Exactly solvable pieces for the spin-1/2 Heisenberg model on a bond-depleted dice lattice, J = (1, 2/3, −1, 1/3)

Spins 1/2 sit on an infinite dice lattice with 1/9 of its bonds removed. Its 2D cell has nine sites (A1, A2, B, C1 to C4, D1, D2), and C3(0,1) is C3 shifted by (0,1) cells. Each cell's 16 bonds form four symmetry classes:
class 1, J₁ = 1: A1–C1, A1–C2, A2–C3(0,1), A2–C4 (making three-site paths)
class 2, J₂ = 2/3: A1–C3, A1–C4(−1,0), A2–C1(0,1), A2–C2(1,0) (making three-site paths)
class 3, J₃ = −1: B–C1, B–C2(1,−1), B–C3(1,0), B–C4 (making four-arm stars)
class 4, J₄ = 1/3: A1–D1, A1–D2, A2–D1, A2–D2 (making squares)
H = Σ J Sᵢ·Sⱼ counts each bond once, with ħ = 1. Bound the ground-state energy per site, e.

Decimal bounds are rounded outwards (lower ones down, upper ones up). Gaps and percentages come from the printed numbers.

Let cₖ be the mean of ⟨S·S⟩ over class k. The classes have 4/9, 4/9, 4/9 and 4/9 bonds per site, so e = (4/9)c₁ + (8/27)c₂ − (4/9)c₃ + (4/27)c₄. An operator inequality on a small piece, averaged over its symmetry copies, constrains c₁, c₂, c₃ and c₄ in any state. Minimizing e under such constraints gives a lower bound. A piece's sites are numbered as listed, and a sum of spins shares its letter with its quantum number.

Single bonds allow −3/4 ≤ c₁, c₂, c₃, c₄ ≤ 1/4, so e ≥ −7/9, with the optimum c = (−3/4, −3/4, 1/4, −3/4).

Stars.
(a) On the four-arm star {A1, C1, C2, C3, C4(−1,0)}, K = S₂+S₃+S₄+S₅ and T = S₁+K give S₁·K = (1/2)T(T+1) − (1/2)K(K+1) − 3/8, with minimum −3/2 at (K, T) = (2, 3/2) (next −1 at (1, 1/2), then 0 at (0, 1/2)). Its bonds 1–2, 1–3 (class 1) and 1–4, 1–5 (class 2) give 2c₁ + 2c₂ ≥ −3/2, which the last optimum's −3 violates.
(b) The four-arm star {A1, C1, C2, D1, D2} has the levels of (a). Its bonds 1–2, 1–3 (class 1) and 1–4, 1–5 (class 4) give 2c₁ + 2c₄ ≥ −3/2, which the last optimum's −3 violates.
By c₃ ≤ 1/4, (a) and (b), e = (4/9)(−c₃) + (4/27)(2c₁ + 2c₂) + (2/27)(2c₁ + 2c₄) ≥ −1/9 − 2/9 − 1/9 = −4/9, now at c = (−1/2, −1/4, 1/4, −1/4).

Complete multipartite pieces.
(c) On the square {A1, A2, D1, D2} (opposite corners first), K = S₁+S₂, L = S₃+S₄ and T = K+L give K·L = (1/2)T(T+1) − (1/2)L(L+1) − (1/2)K(K+1), with minimum −2 at (K, L, T) = (1, 1, 0) (next −1 at (1, 1, 1)). Its four bonds of class 4 give 4c₄ ≥ −2, which the last optimum's −1 satisfies.
They gain nothing, as c = (−1/2, −1/4, 1/4, −1/4) still satisfies all 3 inequalities kept for these pieces. The others are 2c₁ + 2c₂ ≥ −2, from equal weights on the square {A1, A2(−1,0), C2, C4(−1,0)} (opposite corners first); and 2c₂ + 2c₃ ≥ −2, from equal weights on the square {A1, B(−1,0), C3, C4(−1,0)} (opposite corners first).

Trial states give upper bounds.
Put B, C1, C2, C3, C4, D1 and D2 down and A1 and A2 up in every cell. Then 4 of 4, 4 of 4, 0 of 4 and 4 of 4 bonds are antiparallel, so c = (−1/4, −1/4, 1/4, −1/4) and e ≤ −1/3 < −0.3333.
On each antiparallel bond, with i up and j down, now apply exp(−2iθ SˣᵢSʸⱼ), and write s = sin θ, u = cos θ. These gates commute, and a partner of spin S shortens a site's mean spin by u^(2S). Summing 2S over a site's partners gives m = 6 (A1, A2), 0 (B) and 2 (C1, C2, C3, C4, D1, D2). With g = uᵐ⁻¹, a gated bond's ⟨S·S⟩ is multiplied by gᵢgⱼ + s(gᵢ + gⱼ), and any other's by u^(2S) for each partner that its ends don't share:
  c₁ = −(1/4)u⁶ − (1/4)su − (1/4)su⁵
  c₂ = −(1/4)u⁶ − (1/4)su − (1/4)su⁵
  c₃ = (1/4)u²
  c₄ = −(1/4)u⁶ − (1/4)su − (1/4)su⁵
At s = 0.24, c ≈ (−0.3192, −0.3192, 0.2356, −0.3192) and e ≤ −0.3884.

Each row keeps the pieces above it, except in the last column. Gaps run from the exact fractions above to the −0.3884 of the gated state, relative to its magnitude.
pieces added | inequalities kept for these pieces (the strongest for each left side) | e ≥ | gap | e ≥ from these and single bonds
single bonds | 8 | −0.7778 | 100% | −0.7778
stars | 20 | −0.4445 | 14% | −0.4445
complete multipartite pieces | 3 | −0.4445 | 14% | −0.5926
The last column also rests on:
  for complete multipartite pieces, e = (4/27)c₁ + (4/9)(−c₃) + (1/27)(4c₄) + (4/27)(2c₁ + 2c₂) ≥ −1/9 − 1/9 − 2/27 − 8/27 = −16/27
Of the inequalities kept in all rows together, 18 aren't printed above, as no bound in the table needs them.

So −0.4445 ≤ e ≤ −0.3884. The gated state leaves slack 0.0144 in c₃ ≤ 1/4, 0.2232 in (a) and 0.2232 in (b). Multiplied by 4/9, 4/27 and 2/27, that is 11%, 59% and 29% of the gap of 0.0561 (99% in all, owing to rounding). With e ≤ −0.3884, single bonds and the lettered inequalities force c₁ ≤ 0.043; c₂ ≤ 0.190; c₃ ≥ 0.123; c₄ ≥ −0.500.

Varying J₄ alone also uses:
  2c₁ + c₂ ≥ −5/4, from equal weights on the three-arm star {A1, C1, C2, C3}
  2c₁ + 2c₂ + 2c₄ ≥ −2, from equal weights on the six-arm star {A1, C1, C2, C3, D1, D2, C4(−1,0)}
The bound is then a broken line:
J₄ | optimal c | e ≥
0 to 1 | (−1/2, −1/4, 1/4, −1/4) | −11/27 − (1/9)J₄
1 to 2 | (−1/4, −1/4, 1/4, −1/2) | −8/27 − (2/9)J₄